Lower bounds from spin-reflection positivity for a 16-site piece of the square lattice in the attractive Hubbard model

The sites, with one orbital each, lie on a square grid:

 1   2       3   4
 5   6   7   8   9  10  11
        12  13      14  15
        16

The 19 nearest-neighbour bonds are 1–2, 3–4, 5–6–…–11, 12–13, 14–15, 1–5, 2–6, 3–8, 4–9, 7–12, 8–13, 10–14, 11–15 and 12–16. The Hamiltonian is H = −t Σ hᵢⱼ + U Σ nᵢ↑nᵢ↓, where hᵢⱼ = Σσ (c†ᵢσ cⱼσ + h.c.) hops along a bond. Here t = 1 and U = −4, so energies are in units of t.

E(N) is the lowest energy of this finite lattice model with N electrons. We certify E(4) and its even neighbours.

Bounds are rounded outwards (lower ones down, upper ones up), unless marked ≈. Differences and percentages come from the printed numbers.

Every multiplet of 4 electrons has a state with two of each spin. Its amplitudes form a 120×120 matrix W, indexed by the up and down occupations a and b. H acts as L(W) = TW + WT + D∘W, where T is the one-body operator for two spinless fermions, ∘ multiplies entries and D(a, b) = −4a·b. So D is minus a Gram matrix.

Replacing a Hermitian W by |W| can't raise that term and changes no other, so some lowest state has W₀ ⪰ 0 (Lieb). If W ≻ 0 and L(W) ⪰ eW, then E(4) tr(W₀W) = tr(W₀L(W)) ≥ e tr(W₀W). This matrix form of Barta's bound needs only 120×120 factorizations for 14,400 amplitudes. The one-electron levels are ±2.665, ±2.200, ±1.967, ±1.563, ±0.615, ±0.474, ±0.381 and 0 (twice). W = 1 has L(W) = 2T − 8, so the lowest two give e ≈ 2×(−4.865) − 8 = −17.730. The best determinant found gives −11.61519 and a converged Lanczos vector −12.57482. Errors below are measured from the latter, as shares of the correlation energy between the two, 0.95963.

The matrix exp(−βT) is a number-projected BCS state, and multiplying its entries by exp(−gD), a Gutzwiller factor, keeps it positive. With tr W² = 1 and δ = 10⁻⁷ added to the diagonal, the largest e and the Rayleigh quotient bracket E(4) (a dash is below −100):

β | g = 0 | g = 0.05 | g = 0.1 | g = 0.2 | g = 0.3
0.3 | [−14.1, −11.4] | [−14.5, −11.1] | [−14.9, −10.7] | [−15.6, −10.0] | [−16.2, −9.4]
0.5 | [−28, −11.98] | [−13.47, −11.92] | [−13.8, −11.69] | [−14.6, −10.9] | [−15.3, −10.2]
0.7 | [−73, −12.00] | [−20.5, −12.19] | [−13.19, −12.15] | [−14.0, −11.60] | [−14.7, −10.7]
1.5 | [–, −11.4] | [−35, −11.94] | [−19.5, −12.27] | [−14.0, −12.35] | [−13.7, −11.76]
3 | [–, −11.2] | [−44, −11.67] | [−26, −12.04] | [−18.5, −12.33] | [−16.5, −11.95]
10 | [–, −11.0] | [−71, −11.4] | [−91, −11.75] | [–, −12.07] | [–, −11.83]

The best lower bound here, at β = 0.7 and g = 0.1, errs by 64%, and the best upper bound, at β = 1.5 and g = 0.2, by 23%. Lanczos vectors grown from W = 1 needn't be positive, so δ is tuned for their lower bounds.

steps | least eigenvalue of W | δ | E(4) ≥ | error | E(4) ≤ | error
4 | −0.01 | 0.03 | −13.99 | 147% | −12.064 | 53%
8 | −0.01 | 0.03 | −13.75 | 122% | −12.526 | 5.1%
12 | 8×10⁻⁶ | 0.01 | −13.15 | 60% | −12.5708 | 0.42%
16 | 2×10⁻⁴ | 0.001 | −12.70 | 13% | −12.5737 | 0.12%
24 | 2×10⁻⁴ | 0.003 | −12.93 | 37% | −12.57461 | 0.022%
32 | 2×10⁻⁴ | 3×10⁻⁴ | −12.599 | 2.5% | −12.57481 | 0.0010%

After 91 Lanczos steps, W's eigenvalues begin 0.698, 0.436, 0.234, 0.194 and 0.176. With δ = 10⁻⁷ it proves −12.57483 ≤ E(4) ≤ −12.57482, in 0.1 s. Other sectors go the same way.

N | size of W | free electrons | E(N) ≥ | E(N) ≤ | E(N) − E(N − 2)
2 | 16 | −5.330 | −6.5629 | −6.5628 | –
4 | 120 | −9.730 | −12.5749 | −12.5748 | [−6.0121, −6.0119]
6 | 560 | −13.664 | −18.4605 | −18.4604 | [−5.8857, −5.8855]

So at N = 4 the next pair costs 0.1262 to 0.1266 more than the last, against 0.466 for free electrons.